Bounds on the magnetization curve of the spin-1/2 Heisenberg antiferromagnet on a bond-depleted body-centred cubic lattice, J = (1, 3/4, 1/4)

Spins 1/2 sit on an infinite body-centred cubic lattice with 1/8 of its bonds removed. Its 3D cell has four sites (A, B1, B2, C), and B2(0,0,−1) is B2 shifted by (0,0,−1) cells. Each cell's 14 bonds form three symmetry classes:
class 1, J₁ = 1: A–B1, A–B2(0,0,−1) (making three-site paths)
class 2, J₂ = 3/4: B1–C, B1–C(−1,0,0), B1–C(0,1,0), B2–C, B2–C(−1,0,0), B2–C(−1,−1,0) (making sheets)
class 3, J₃ = 1/4: A–B1(0,0,−1), A–B1(0,−1,−1), A–B1(−1,−1,−1), A–B2, A–B2(0,1,0), A–B2(1,1,0) (making sheets)
H = Σ J Sᵢ·Sⱼ − h Σ Sᶻᵢ counts each bond once, with ħ = 1. Bound the ground-state energy per site e at every h ≥ 0, and the field h* at which all spins become polarized.

Decimal bounds and ranges are rounded outwards (lower ends down, upper ends up). Gaps come from the rounded bounds.

Let c₁, c₂, c₃ be the mean of ⟨S·S⟩ over each class, and m that of ⟨Sᶻ⟩, which by site letter is m = (1/4)m(A) + (1/2)m(B) + (1/4)m(C). Then e = (1/2)c₁ + (9/8)c₂ + (3/8)c₃ − hm. A piece with total spin T has Tᶻ ≤ T, so any rising line under its levels, plotted against T, is an operator inequality in Tᶻ. Averaged over the piece's symmetry copies, it holds for these means in any state. S₁, S₂, … are a piece's spins as listed, and a sum of spins shares its letter with its quantum number.

The bond A–B1 has levels −3/4, 1/4 at T = 0, 1, so c₁ ≥ max[−3/4, m(A) + m(B) − 3/4].
The bond B1–C likewise gives c₂ ≥ max[−3/4, m(B) + m(C) − 3/4].
The bond A–B1(0,0,−1) likewise gives c₃ ≥ max[−3/4, m(A) + m(B) − 3/4].
(a) On the four-arm star {B1, A, C, C(−1,0,0), C(0,1,0)}, K = S₂+S₃+S₄+S₅ and T = S₁+K give S₁·K = (1/2)T(T+1) − (1/2)K(K+1) − 3/8. Its lowest level for each T is −1, −3/2, 1 at T = 1/2, 3/2, 5/2, and Tᶻ averages to m(A) + m(B) + 3m(C). So
  c₁ + 3c₂ ≥ max[−3/2, (5/2)m(A) + (5/2)m(B) + (15/2)m(C) − 21/4].
(b) On the seven-arm star {B1, A, C, A(0,0,1), C(−1,0,0), C(0,1,0), A(0,1,1), A(1,1,1)}, K = S₂+…+S₈ and T = S₁+K give S₁·K = (1/2)T(T+1) − (1/2)K(K+1) − 3/8. Its lowest level for each T is −3/4, −5/4, −7/4, −9/4, 7/4 at T = 0, 1, 2, 3, 4, and Tᶻ averages to 4m(A) + m(B) + 3m(C). So
  c₁ + 3c₂ + 3c₃ ≥ max[−9/4, 16m(A) + 4m(B) + 12m(C) − 57/4].
(c) On the square {B1, B2, C, C(−1,0,0)} (opposite corners first), K = S₁+S₂, L = S₃+S₄ and T = K+L give K·L = (1/2)T(T+1) − (1/2)L(L+1) − (1/2)K(K+1). Its lowest level for each T is −2, −1, 1 at T = 0, 1, 2, and Tᶻ averages to 2m(B) + 2m(C). So
  4c₂ ≥ max[−2, 2m(B) + 2m(C) − 2, 4m(B) + 4m(C) − 3].

Minimizing e under these, with c₁ ≤ 1/4, c₂ ≤ 1/4, c₃ ≤ 1/4, |m(A)| ≤ 1/2, |m(B)| ≤ 1/2 and |m(C)| ≤ 1/2, gives a broken line:
h | optimal c₁, c₂, c₃ | optimal m(A), m(B), m(C) | e ≥
0 to 3/2 | −3/4, −1/4, −1/4 | −1/2, 1/2, 0 | −3/4 − (1/8)h
3/2 to 7/2 | −3/8, −1/4, −3/8 | −1/8, 1/2, 0 | −39/64 − (7/32)h
7/2 to 9/2 | 1/4, −1/4, 1/4 | 1/2, 1/2, 0 | −1/16 − (3/8)h
above 9/2 | 1/4, 1/4, 1/4 | 1/2, 1/2, 1/2 | 1/2 − (1/2)h
As e is concave in h, and its slope is at least −1/2, only the corners need proof, each by a positive combination of the inequalities:
  h = 0: e = (1/8)c₁ + (1/4)(c₁ + 3c₂) + (1/8)(c₁ + 3c₂ + 3c₃) ≥ −3/32 − 3/8 − 9/32 = −3/4
  h = 3/2: e = (3/8)(c₁ − m(A) − m(B)) + (1/8)(c₁ + 3c₂ + 3c₃) + (3/8)(2c₂ − m(B) − m(C)) ≥ −9/32 − 9/32 − 3/8 = −15/16
  h = 7/2: e = (1/2)(c₁ − m(A) − m(B)) + (5/8)(c₂ − m(B) − m(C)) + (3/8)(c₃ − m(A) − m(B)) + (1/4)(2c₂ − m(B) − m(C)) ≥ −3/8 − 15/32 − 9/32 − 1/4 = −11/8
  h = 9/2: e = (1/4)(−m(A)) + (1/4)(−m(B)) + (1/2)(c₁ − m(A) − m(B)) + (9/8)(c₂ − m(B) − m(C)) + (3/8)(c₃ − m(A) − m(B)) ≥ −1/8 − 1/8 − 3/8 − 27/32 − 9/32 = −7/4

Trial states give upper bounds. In the cone state the spins have azimuth 0° at A, 180° at B1, 180° at B2, 0° at C in every cell, and one polar angle θ. So e ≤ −(1/2) sin²θ + (1/2) cos²θ − (1/2)h cos θ, which is least at cos θ = (1/4)h, up to 1.
State 1 has A and C down and the rest up: c₁ = −1/4, c₂ = −1/4, c₃ = −1/4 and m = 0, so e ≤ −1/2.
State 2 has all spins up: c₁ = 1/4, c₂ = 1/4, c₃ = 1/4 and m = 1/2, so e ≤ 1/2 − (1/2)h.

The pieces are added one at a time below. Gaps are relative to 0.500, the size of the trial energy at h = 0. The last column is what the inequalities allow once e is at most the trial energy, before that is rounded.
h | e ≥ from bonds | with (a) | with (b) | with (c) | e ≤ | gap | m over its saturated value
0 | −1.500 | −0.938 | −0.750 | −0.750 | −0.500 (state 1) | 50% | ≤ 0.50
1 | −1.500 | −1.063 | −0.896 | −0.875 | −0.562 (cone) | 63% | ≤ 0.65
2 | −1.500 | −1.188 | −1.105 | −1.047 | −0.750 (cone) | 59% | ≤ 0.80
3 | −1.500 | −1.313 | −1.313 | −1.266 | −1.062 (cone) | 41% | 0.20 to 0.92
4 | −1.625 | −1.605 | −1.605 | −1.563 | −1.500 (state 2) | 13% | 0.50 to 1.00

Above h = 9/2 the lower bound equals the polarized state's energy, so h* ≤ 9/2. The cone is lower than that state up to h = 4. Small tilts εu, with u = 3, −4, −4, 5 on A, B1, B2, C, do better. As Σ(uᵢ − uⱼ)² is 98, 486 and 294 by class, they change a cell's energy by ε²/2 times hΣSᵢuᵢ² − ΣJSᵢSⱼ(uᵢ − uⱼ)² = 33h − 134, which is negative for h < 134/33. So 4.060 ≤ h* ≤ 4.500.